Order of two Bloch levels at K in a hexagonal lattice with space group P6₃mc

A particle in the infinite continuum has H = −∇² + V, with

V = 0.1 C₁ − 0.1 C₂
C₁ = [sin x − sin y − sin(x − y)] cos z
C₂ = [cos x + cos y + cos(x − y)] sin 2z

The coordinates are the phases bᵢ·r of the cell's reciprocal basis, so ∇² = ∂x² + ∂x∂y + ∂y² + 0.25∂z², with energies in units of ħ²b₁²/2m. Reciprocal vectors G = (h, j, l) have integer entries, and |G|² = h² + hj + j² + 0.25l².

At Bloch vectors ±k, with k = (1/3, 1/3, 0), sector A is odd under (x, y, z) → (y, x, z + π) and (−y, −x, z). Sector B is even under (−x, −x + y, z + π), and odd under (−x + y, y, z). Bound their lowest levels, E_A and E_B, and Δ = E_B − E_A.

Bounds are rounded outwards (lower ones down, upper ones up), and each term in a sum's upper bound is rounded up. Percentages, and bounds on Δ for this V, come from the printed numbers.

Term by term V ≥ −(0.1×3 + 0.1×3) = −0.6, and subdividing the cell proves V ≥ v = −0.356.

Sector A has symmetrized waves of kinetic energy 1/3, 7/12, 7/12, …, of which eleven are needed.

function | kinetic energy t | mean square
f₁ = cos(2x/3 − y/3) − cos(x/3 − 2y/3) | 1/3 | 1
f₂ = sin(2x/3 − y/3) cos z − sin(x/3 − 2y/3) cos z | 7/12 | 1/2
f₃ = sin(x/3 + y/3) cos z | 7/12 | 1/4
f₄ = cos(2x/3 − y/3) sin 2z − cos(x/3 − 2y/3) sin 2z | 4/3 | 1/2
f₅ = sin(4x/3 − 2y/3) cos z − sin(2x/3 − 4y/3) cos z | 19/12 | 1/2
f₆ = sin(2x/3 + 2y/3) cos z | 19/12 | 1/4
f₇ = cos(4x/3 − 2y/3) sin 2z − cos(2x/3 − 4y/3) sin 2z | 7/3 | 1/2
f₈ = sin(5x/3 − y/3) cos z − sin(x/3 − 5y/3) cos z | 31/12 | 1/2
f₉ = sin(5x/3 − 4y/3) cos z − sin(4x/3 − 5y/3) cos z | 31/12 | 1/2
f₁₀ = cos(5x/3 − y/3) sin 2z − cos(x/3 − 5y/3) sin 2z | 10/3 | 1/2
f₁₁ = cos(5x/3 − 4y/3) sin 2z − cos(4x/3 − 5y/3) sin 2z | 10/3 | 1/2

C₁f₁ = (1/2) f₂ + f₃ − (1/2) f₅ − f₆ + (1/2) f₈ − (1/2) f₉
C₂f₁ = −(1/2) f₄ − (1/2) f₇ + (1/2) f₁₀ + (1/2) f₁₁
Vf₁ = 0.05 f₂ + 0.1 f₃ + 0.05 f₄ − 0.05 f₅ − 0.1 f₆ + 0.05 f₇ + 0.05 f₈ − 0.05 f₉ − 0.05 f₁₀ − 0.05 f₁₁

So f₁ has energy θ = 1/3, and squared couplings (after normalization) w₂ = 0.05²/2 = 0.00125, w₃ = 0.1²/4 = 0.0025, w₄ = 0.05²/2 = 0.00125, w₅ = 0.05²/2 = 0.00125, w₆ = 0.1²/4 = 0.0025, w₇ = 0.05²/2 = 0.00125, w₈ = 0.05²/2 = 0.00125, w₉ = 0.05²/2 = 0.00125, w₁₀ = 0.05²/2 = 0.00125 and w₁₁ = 0.05²/2 = 0.00125. W = V − v is nonnegative with mean 0.356 in f₁, so Cauchy–Schwarz gives W ≥ |Wf₁⟩⟨Wf₁|/⟨f₁, Wf₁⟩ (Aronszajn). This rank-one term lifts the lowest level of −∇² + v from −17/750 to at least E, for any E between that and the next level, 341/1500, at which Σ w/(t + v − E) ≤ 0.356²/(E + 17/750) − 0.356. At E = 0.2 the left side is 0.00375/(41/1500) + 0.00125/(583/750) + 0.00375/(1541/1500) + 0.00125/(1333/750) + 0.0025/(3041/1500) + 0.0025/(2083/750) ≤ 0.138 + 0.002 + 0.004 + 0.001 + 0.002 + 0.001 = 0.148 and the right is at least 0.213, so E_A ≥ 0.2. V averages 0 in f₃, so f₁ + u f₃ has energy (1/3 + 0.05 u + (7/48) u²)/(1 + 0.25 u²), and u = −0.39 gives E_A ≤ 0.33.

Sector B starts at t = 1/3, 4/3, 4/3, …, of which five are needed.

function | t | mean square
g₁ = sin(2x/3 − y/3) − sin(x/3 − 2y/3) − sin(x/3 + y/3) | 1/3 | 3/2
g₂ = [sin(2x/3 − y/3) − sin(x/3 − 2y/3) − sin(x/3 + y/3)] sin 2z | 4/3 | 3/4
g₃ = [sin(4x/3 − 2y/3) − sin(2x/3 − 4y/3) − sin(2x/3 + 2y/3)] sin 2z | 7/3 | 3/4
g₄ = [cos(5x/3 − 4y/3) − cos(5x/3 − y/3) − cos(4x/3 − 5y/3) + cos(4x/3 + y/3) + cos(x/3 − 5y/3) − cos(x/3 + 4y/3)] cos z | 31/12 | 3/2
g₅ = [sin(5x/3 − 4y/3) + sin(5x/3 − y/3) − sin(4x/3 − 5y/3) − sin(4x/3 + y/3) − sin(x/3 − 5y/3) − sin(x/3 + 4y/3)] sin 2z | 10/3 | 3/2

C₁g₁ = (1/2) g₄
C₂g₁ = g₂ − g₃ + (1/2) g₅
Vg₁ = −0.1 g₂ + 0.1 g₃ + 0.05 g₄ − 0.05 g₅

Here θ = 1/3, and w₂ = 0.1²/2 = 0.005, w₃ = 0.1²/2 = 0.005, w₄ = 0.05² = 0.0025 and w₅ = 0.05² = 0.0025. Now W has mean 0.356, and E = 0.32 lies between −17/750 and 733/750. The sum is 0.005/(493/750) + 0.005/(1243/750) + 0.0025/(2861/1500) + 0.0025/(1993/750) ≤ 0.0077 + 0.0031 + 0.0014 + 0.0010 = 0.0132, against 0.356²/(257/750) − 0.356 ≥ 0.0138, so E_B ≥ 0.32. V averages 0 in g₂, so g₁ + u g₂ has energy (1/3 − 0.1 u + (2/3) u²)/(1 + 0.5 u²), and u = 0.1 gives E_B ≤ 0.329.

So far −0.01 ≤ Δ ≤ 0.129, which leaves the order open. Now let P project on a sector's n functions of least kinetic energy, listed above or not. Ritz's upper bound ignores the rest. Schur's lower bound keeps the couplings to them, but lowers V to −0.356 among them. Aronszajn's lowers W = V + 0.356 ≥ 0 to WP(PWP)⁻¹PW, and also bounds the second level, which Temple's inequality needs.

sector | n | Ritz (upper) | Schur | Aronszajn | Temple | (upper − best lower)/splitting | time
A | 1 | 0.34 | 0.19 | 0.20 | no bound | 1149% | 4 ms
A | 5 | 0.3191 | 0.3095 | 0.3098 | 0.2624 | 76% | 4 ms
A | 12 | 0.3146 | 0.3112 | 0.3113 | 0.2828 | 27% | 5 ms
A | 27 | 0.31257 | 0.31160 | 0.31161 | 0.30045 | 7.9% | 7 ms
A | 63 | 0.3117165 | 0.3117150 | 0.3117150 | 0.3116734 | 0.012% | 14 ms
A | 140 | 0.31171510 | 0.31171507 | 0.31171507 | 0.31171414 | 0.00025% | 43 ms
B | 1 | 0.334 | 0.320 | 0.320 | 0.310 | 115% | 3 ms
B | 4 | 0.3284 | 0.3230 | 0.3231 | 0.3175 | 43% | 3 ms
B | 9 | 0.32476 | 0.32378 | 0.32379 | 0.32199 | 8.0% | 4 ms
B | 23 | 0.3239031 | 0.3238987 | 0.3238988 | 0.3238760 | 0.035% | 5 ms
B | 57 | 0.32389903 | 0.32389902 | 0.32389902 | 0.32389900 | 8.2×10⁻⁵% | 10 ms

Hence 0.01218392 ≤ Δ ≤ 0.01218396, and A is lower. Among all the levels at this k (uncertified), E_A is shared by bands 1 and 2 and E_B is band 3.

First-order perturbation theory gives Δ = 0, missing the splitting. Second order gives 1/3 − 0.00375/0.25 − 0.00125/1 − 0.00375/1.25 − 0.00125/2 − 0.0025/2.25 − 0.0025/3 ≈ 0.3115139 for A, which is provably too low, by about 1.7% of |Δ|. For B it gives 1/3 − 0.005/1 − 0.005/2 − 0.0025/2.25 − 0.0025/3 ≈ 0.3238889, which is provably too low, by about 0.083% of |Δ|.

With λV in place of V, the two unrounded second-order sums predict Δ ≈ 0.012375 λ².

λ | predicted | certified Δ
−1 | 0.0124 | [0.0121, 0.0122]
0.25 | 0.000773 | [0.000772, 0.000773]
0.5 | 0.00309 | [0.00308, 0.00309]
1 | 0.0124 | [0.0121, 0.0122]
2 | 0.0495 | [0.0463, 0.0464]
4 | 0.198 | [0.155, 0.156]